A two-dimensional donor with Rashba and Dresselhaus couplings, in a Zeeman field

In effective atomic units, H = ½p² + 1.75σ_xp_y − 1.25σ_yp_x − 0.25σ_z − 1/r, with Pauli matrices σ. The Rashba and Dresselhaus constants are 1.5 and 0.25, with x along [110]. Enclose E, the lowest level with J_z = L_z + σ_z/2 ≡ −1/2 mod 2, in the 2D continuum.

Bounds, including intermediate ones, are rounded outwards (lower ones down, upper ones up). Gaps and percentages come from the printed numbers.

Without the attraction, H₀ has the lowest band ½p² − √((1.75p_y)² + (1.25p_x)² + 0.25²). At its minimum the spin makes an angle with the field whose cosine is 4/49, and the energy is E₀ = −1.75²/2 − 0.25²/6.125 ≈ −1.54145.

Absorbing the coupling into a matrix gauge field costs at most (1.5625 + 3.0625)/2, so the diamagnetic inequality gives E ≥ −2 − 2.3125 − 0.25 = −4.5625. Giving 0.265p² to the attraction puts its lowest level in this sector, n = 1/2, at −2/0.53. Then the band of H₀ − 0.265p² starts at −1.75²/0.94 − 0.47·0.25²/6.125 ≥ −3.263. Together, E ≥ −7.037. From above, the trial function e^(−λr) with n, m, spin = 1/2, 0, ↓ has ⟨H⟩ = 0.5λ² − 2λ + 0.25, and λ = 2 gives E ≤ −1.75.

To prove E ≥ ε, show that H − ε has no negative eigenvalue. For a share t of the kinetic energy, write H − ε = [t(p² + λ²)/2 − 1/r] + W. The bracket is diagonal in the Sturmians, which are Coulomb functions with the common exponent λ and ⟨1/r⟩ = 1. Its entries are tλn − 1, with n = radial nodes + |m| + ½, so only the first few are negative. If W ≥ 0, then W ≥ WP(PWP)⁻¹PW for any projector P (Aronszajn), and with P on a few Sturmians that leaves a finite matrix. For one function φ, with w = ⟨s, Wφ⟩ on each Sturmian s, the determinant changes sign, so that one negative eigenvalue is lifted, if ⟨φ, Wφ⟩ + Σw²/(tλn − 1) < 0. Sturmians left out of a table have w = 0.

Take t = 0.42, λ = 3 and ε = −4.54. Then the band of H₀ − 0.21p² starts at −1.75²/1.16 − 0.58·0.25²/6.125 ≥ −2.64601. That is at least ε + tλ²/2 = −2.65, so W ≥ 0. For the single Sturmian φ with n, m, spin = 1/2, 0, ↓,
  Wφ = [0.87/r + 0.04 + 1.75σ_xp_y − 1.25σ_yp_x − 0.25σ_z]φ.
The table has each operator's element between s and φ at λ = 1. By scaling, w is their sum with the weights 0.04/3 ≈ 0.013333, 1.75, −1.25 and −0.25/3 ≈ −0.083333, plus 0.87 for s = φ.
s (n, m, spin) | overlap | σ_xp_y | σ_yp_x | σ_z | w | tλn − 1 | w²/(tλn − 1)
1/2, 0, ↓ | 1/2 | 0 | 0 | −1/2 | 0.9183 | −0.37 | −2.279
3/2, 0, ↓ | −1/2 | 0 | 0 | 1/2 | −0.04833 | 0.89 | 0.0026
3/2, 1, ↑ | 0 | √2/4 | √2/4 | 0 | 0.1768 | 0.89 | 0.03512
3/2, −1, ↑ | 0 | −√2/4 | √2/4 | 0 | −1.061 | 0.89 | 1.265
The last column and ⟨φ, Wφ⟩ = 0.9183 add up to −0.058 < 0. That lifts the bracket's only negative entry, so E ≥ −4.54.

A mixture φ = Σ c·s does better, at t = 0.35, λ = 3 and ε = −3.98. Then the band of H₀ − 0.175p² starts at −1.75²/1.3 − 0.65·0.25²/6.125 ≥ −2.36241. That covers ε + tλ²/2 = −2.405. With ⟨X⟩ for ⟨s, Xφ⟩ at λ = 3,
  w = ⟨s, Wφ⟩ = 1.95·n·c − 0.52⟨1⟩ + 1.75⟨σ_xp_y⟩ − 1.25⟨σ_yp_x⟩ − 0.25⟨σ_z⟩.
s (n, m, spin) | c | ⟨1⟩ | ⟨σ_xp_y⟩ | ⟨σ_yp_x⟩ | ⟨σ_z⟩ | w | tλn − 1 | w²/(tλn − 1)
1/2, 0, ↓ | 20 | 3.3333 | −2.4749 | 1.7678 | −3.3333 | 12.059 | −0.475 | −306.15
3/2, 0, ↓ | 0 | −3.33333 | 0 | 0 | 3.33333 | 0.90000 | 0.575 | 1.41
3/2, 1, ↑ | −1 | −0.500000 | 7.07107 | 7.07107 | −0.500000 | 0.99554 | 0.575 | 1.72
3/2, −1, ↑ | 6 | 3.0000 | −7.0711 | 7.0711 | 3.0000 | −5.9733 | 0.575 | 62.053
5/2, 0, ↓ | 0 | 0 | 2.4749 | −1.7678 | 0 | 6.5408 | 1.625 | 26.327
5/2, 1, ↑ | 0 | 0.28868 | 0 | 0 | 0.28868 | −0.22228 | 1.625 | 0.0304
5/2, −1, ↑ | 0 | −1.7321 | 0 | 0 | −1.7321 | 1.3337 | 1.625 | 1.09
5/2, 2, ↓ | 0 | 0 | −0.86603 | 0.86603 | 0 | −2.5981 | 1.625 | 4.1539
5/2, −2, ↓ | 0 | 0 | −5.1962 | −5.1962 | 0 | −2.5981 | 1.625 | 4.1539
Here Σ cw = 204.3 and the last column sums to −205.2. Their total is negative, so E ≥ −3.98.

Now P takes all Sturmians with n ≤ N. The upper bound is Rayleigh–Ritz's in the same shells, with its own λ, and both are checked in interval arithmetic.
N | functions | λ | t | lower | upper | gap/binding | seconds, given λ
1/2 | 1 | 3 | 0.42 | −4.54 | −1.7 | 1.2 | 0.009
3/2 | 4 | 2.8 | 0.38 | −3.97 | −3.65 | 0.14 | 0.009
5/2 | 9 | 2.8 | 0.36 | −3.851 | −3.798 | 0.023 | 0.009
9/2 | 25 | 2.8 | 0.36 | −3.83169 | −3.83072 | 4.2e-4 | 0.01
13/2 | 49 | 2.8 | 0.36 | −3.8313675 | −3.831350 | 7.6e-6 | 0.01
19/2 | 100 | 2.8 | 0.36 | −3.831361943 | −3.831361904 | 1.7e-8 | 0.02
With E₀ = −2417/1568, the binding energy obeys 2.289907822 ≤ E₀ − E ≤ 2.289907862, and relative gaps use its lower end. The earlier lower bounds fall short of the best upper one by 32% (diamagnetic inequality), 140% (shared kinetic energy), 31% (one-function projection) and 6.5% (mixture).

Perturbation theory from −2 adds 0.25 at first order, and −2.3125 (|m| = 1) at second order. Its total, −4.063, is below the best lower bound by 10% of the binding energy.

Keeping only the lowest angular momenta, at N = 9/2 and the same λ, with t searched afresh:
max abs(m) | its weight in ψ at N = 19/2 (uncertified) | lower | upper
0 | 0.6642 | −4.47 | −1.7
1 | 0.3200 | −3.873 | −3.773
2 | 0.0133 | −3.8358 | −3.820
3 | 0.0024 | −3.83185 | −3.83039

The best Ritz function's moments (uncertified), with the first trial's in brackets, are ⟨1/r⟩ ≈ 4.24 (4.00), ⟨r⟩ ≈ 0.459 (0.500), ⟨σ_xp_y⟩ ≈ −1.54 (0), ⟨σ_yp_x⟩ ≈ 0.724 (0) and ⟨σ_z⟩ ≈ −0.355 (−1.00).

Other levels, bounded the same way:
sector | level | lower | upper | level − E ≥ | ≤
J_z ≡ 1/2 mod 2 | 1 | −4.0401 | −4.0400 | −0.2088 | −0.2086

The sector's lowest level of H + gσ_z is concave in g, and its slope is the mean ⟨σ_z⟩. So the chords between lower bounds at ±g and E ≤ −3.831361904 enclose that mean.
g | lower at g | lower at −g | mean ≥ | ≤
0.07 | −3.856863392 | −3.807153462 | −0.365 | −0.345
0.007 | −3.833854398 | −3.828882418 | −0.3561 | −0.3542
0.0008 | −3.831646141 | −3.831077914 | −0.35530 | −0.35498